Density-matrix bounds for HMgF as the orbital space grows

The model geometry is linear, with these bond lengths in Å: Mg–F 1.76; Mg–H 1.69. H(M) is the Coulomb Hamiltonian of 10 electrons in the 5 highest filled orbitals of restricted Hartree–Fock/cc-pVDZ and the first M − 5 of their MP2 natural virtual orbitals, with 6 inner orbitals (4 a₁, 1 b₁, 1 b₂) kept full. This finite model is defined by its integrals in double precision, and its lower bounds say nothing about the continuum.

Orbitals (C2v labels; main atomic weights; outer means beyond the valence shells):
1 (a₁): F 2sσ
2 (a₁): F 2pσ
3 (b₁), 4 (b₂): F 2pπ
5 (a₁): σ(Mg–H); H 1s 71%, Mg 3s 21%
6 (a₁): partly outer F pσ
7 (b₁), 8 (b₂): outer F pπ
9 (a₁): σ*(Mg–H); Mg 3s 31%, H 1s 21%, non-valence 29%
10 (a₁): partly outer F sσ

E(M) is its lowest singlet eigenvalue, in millihartree (mEh) from the Hartree–Fock determinant Φ, at −299.6788 hartree. How tight are the lower bounds at M = 6, 8, 9 and 10, and does a bound for one space hold in the next?

Energy bounds are rounded outwards (lower ones down, upper ones up), and the tabulated MP2, CCSD and CCSD(T) energies towards E. The gaps and percentages that follow come from the printed numbers, and are rounded up where marked ≤.

⟨H⟩ is linear in the one- and two-electron density matrices (the moments), so its minimum under conditions that every state obeys is a lower bound, here certified in interval arithmetic. The minimizing moments are called the optimum. With annihilators a, occupations n = a†a and their total N, ⟨B†B⟩ ≥ 0 for any linear combination B of monomials aa (D), a†a† (Q) or a†a (G). For aaa (T1) or a†aa (T2), the three-electron terms cancel in ⟨B†B + BB†⟩ ≥ 0. The moments are spin-invariant, and obey the sum rules ⟨X(N − 10)⟩ = ⟨XS_z⟩ = 0 for X = 1 or a†a.

The MP2 occupations of orbitals 6 to 10 are 0.022, 0.021, 0.021, 0.011, 0.0091. Full CI gives the trial states Ψ, which are numerically exact.
M | determinants | totally symmetric singlet functions | distinct moments | E ≤
6 | C(6,5)² = 36 | 12 | 153 | −12.9290
8 | C(8,5)² = 3,136 | 328 | 352 | −92.5949
9 | C(9,5)² = 15,876 | 1,436 | 570 | −109.910
10 | C(10,5)² = 63,504 | 5,180 | 890 | −147.892

Lower bounds, each with its gap over the correlation energy −E(M) and its seconds:
M | DQ | DQG | DQG+T1 | DQG+T1+T2
6 | −12.9291 (≤ 0.00078%, 0.02) | −12.9291 (≤ 0.00078%, 0.06) | −12.9291 (≤ 0.00078%, 0.07) | −12.9291 (≤ 0.00078%, 0.3)
8 | −552 (496%, 0.06) | −94.233 (1.8%, 0.1) | −93.988 (1.5%, 0.3) | −92.7835 (0.20%, 2.3)
9 | −642 (484%, 0.2) | −113.83 (3.6%, 0.5) | −112.17 (2.1%, 0.9) | −110.138 (0.21%, 5.2)
10 | −1347 (811%, 0.5) | −156.44 (5.8%, 0.6) | −151.32 (2.3%, 1.8) | −148.207 (0.21%, 14)
At M = 6 there are only two holes, for which Q is exact.

At M = 8 (moments are uncertified), the DQG optimum violates T1, for example on orbitals 2 [F 2pσ], 3 [F 2pπ] and 7 [outer F pπ]. Take B₁ = a₇↑a₂↓a₂↑ and B₂ = a₇↑a₃↓a₃↑ (braces are anticommutators).
rounded mean of | Ψ | DQG
{B₁†, B₁} = n₂↑n₂↓n₇↑ + (1−n₂↑)(1−n₂↓)(1−n₇↑) = 1 − n₂↑ − n₂↓ − n₇↑ + n₂↑n₂↓ + n₂↑n₇↑ + n₂↓n₇↑ | 0.00943 | 0.00955
{B₂†, B₂} = n₃↑n₃↓n₇↑ + (1−n₃↑)(1−n₃↓)(1−n₇↑) | 0.00029 | 0.00000
{B₁†, B₂} = [n₇↑ + (1−n₇↑)]a†₂↑a†₂↓a₃↓a₃↑ = a†₂↑a†₂↓a₃↓a₃↑ | 0.00089 | 0.00082
In the last column B₂ has a mean square of about zero, which by Cauchy–Schwarz leaves no room for such a cross term. For B = B₁ − 8B₂, ⟨B†B + BB†⟩ = 0.00955 + 64×0.00000 − 16×0.00082 = −0.00357, against 0.01375 in Ψ. Alone, this 2×2 block gains next to nothing.

At M = 8, the DQG optimum violates T2, for example on orbitals 1 [F 2sσ], 2 [F 2pσ] and 6 [partly outer F pσ]. Take B₁ = a†₂↓a₆↑a₁↑, B₂ = a†₁↓a₆↑a₂↑ and B₃ = a†₁↓a₆↑a₁↑.
rounded mean of | Ψ | DQG
{B₁†, B₁} = n₁↑(1−n₂↓)n₆↑ + (1−n₁↑)n₂↓(1−n₆↑) = n₂↓ − n₁↑n₂↓ + n₁↑n₆↑ − n₂↓n₆↑ | 0.00346 | 0.00326
{B₂†, B₂} = (1−n₁↓)n₂↑n₆↑ + n₁↓(1−n₂↑)(1−n₆↑) | 0.00045 | 0.00058
{B₃†, B₃} = n₁↑(1−n₁↓)n₆↑ + (1−n₁↑)n₁↓(1−n₆↑) | 0.00021 | 0.00029
{B₁†, B₂} = −[n₆↑ + (1−n₆↑)]a†₁↑a†₁↓a₂↓a₂↑ = −a†₁↑a†₁↓a₂↓a₂↑ | −0.00074 | −0.00084
{B₁†, B₃} = −[n₁↑n₆↑ − (1−n₁↑)(1−n₆↑)]a†₁↓a₂↓ = (1 − n₁↑ − n₆↑)a†₁↓a₂↓ | 0.00073 | 0.00094
{B₂†, B₃} = [(1−n₁↓)n₆↑ − n₁↓(1−n₆↑)]a†₂↑a₁↑ = −(n₁↓ − n₆↑)a†₂↑a₁↑ | −0.00005 | 0.00002
For B = B₁ + B₂ − 2B₃, the last column gives ⟨B†B + BB†⟩ = 0.00326 + 0.00058 + 4×0.00029 − 2×0.00084 − 4×0.00094 − 4×0.00002 = −0.00052, against 0.00055 in Ψ. Alone, this 3×3 block gives E ≥ −94.216, closing 1.0% of the gap.

At M = 9, the DQG optimum violates T1, for example on orbitals 5 [σ(Mg–H)], 6 [partly outer F pσ] and 9 [σ*(Mg–H)]. For B = a₉↑a₆↑a₅↓, {B†, B} = n₅↓n₆↑n₉↑ + (1−n₅↓)(1−n₆↑)(1−n₉↑) = 1 − n₅↓ − n₆↑ − n₉↑ + n₅↓n₆↑ + n₅↓n₉↑ + n₆↑n₉↑ has the mean 0.0001 in Ψ, but −0.0009 in that optimum. Alone, this inequality gives E ≥ −113.78, closing 1.3% of the gap.

At M = 9, the DQG optimum violates T2, for example on orbitals 3 [F 2pπ], 5 [σ(Mg–H)], 6 [partly outer F pσ] and 9 [σ*(Mg–H)]. Take B₁ = a†₃↓a₆↑a₅↑ and B₂ = a†₃↓a₉↑a₅↑.
rounded mean of | Ψ | DQG
{B₁†, B₁} = (1−n₃↓)n₅↑n₆↑ + n₃↓(1−n₅↑)(1−n₆↑) = n₃↓ − n₃↓n₅↑ − n₃↓n₆↑ + n₅↑n₆↑ | 0.0115 | 0.0093
{B₂†, B₂} = (1−n₃↓)n₅↑n₉↑ + n₃↓(1−n₅↑)(1−n₉↑) | 0.0025 | 0.0013
{B₁†, B₂} = [(1−n₃↓)n₅↑ − n₃↓(1−n₅↑)]a†₆↑a₉↑ = −(n₃↓ − n₅↑)a†₆↑a₉↑ | 0.0049 | 0.0047
In the last column the cross term's size exceeds the Cauchy–Schwarz limit √(0.0093×0.0013) = 0.0035. For B = B₁ − 2B₂, ⟨B†B + BB†⟩ = 0.0093 + 4×0.0013 − 4×0.0047 = −0.0043, against 0.0019 in Ψ. Alone, this 2×2 block gives E ≥ −113.78, closing 1.3% of the gap.

The best bounds enclose the fall in E at each step. The last two columns name the first trial state that lies below the smaller space's lower bound.
step | at least | at most | undercuts DQG | undercuts DQ
6 → 8 | −12.9291 − (−92.5949) = 79.6658 | −12.9290 − (−92.7835) = 79.8545 | M = 8 | M = 8
8 → 9 | −92.7835 − (−109.910) = 17.1265 | −92.5949 − (−110.138) = 17.5431 | M = 9 | none here
9 → 10 | −110.138 − (−147.892) = 37.754 | −109.910 − (−148.207) = 38.297 | M = 10 | none here
So a bound does not carry over: the best one for M = 6, 8 or 9 is provably false in the next space.

Floating-point approximations, and the side of E(M) on which the bounds put them:
M | MP2 | CCSD | CCSD(T)
6 | −9.8 above | −12.9291 undecided | −12.9291 undecided
8 | −92.738 undecided | −91.76 above | −92.32 above
9 | −105.7 above | −109.04 above | −109.60 above
10 | −143.8 above | −146.72 above | −147.40 above
With all 26 virtual orbitals, MP2 gives −229.1.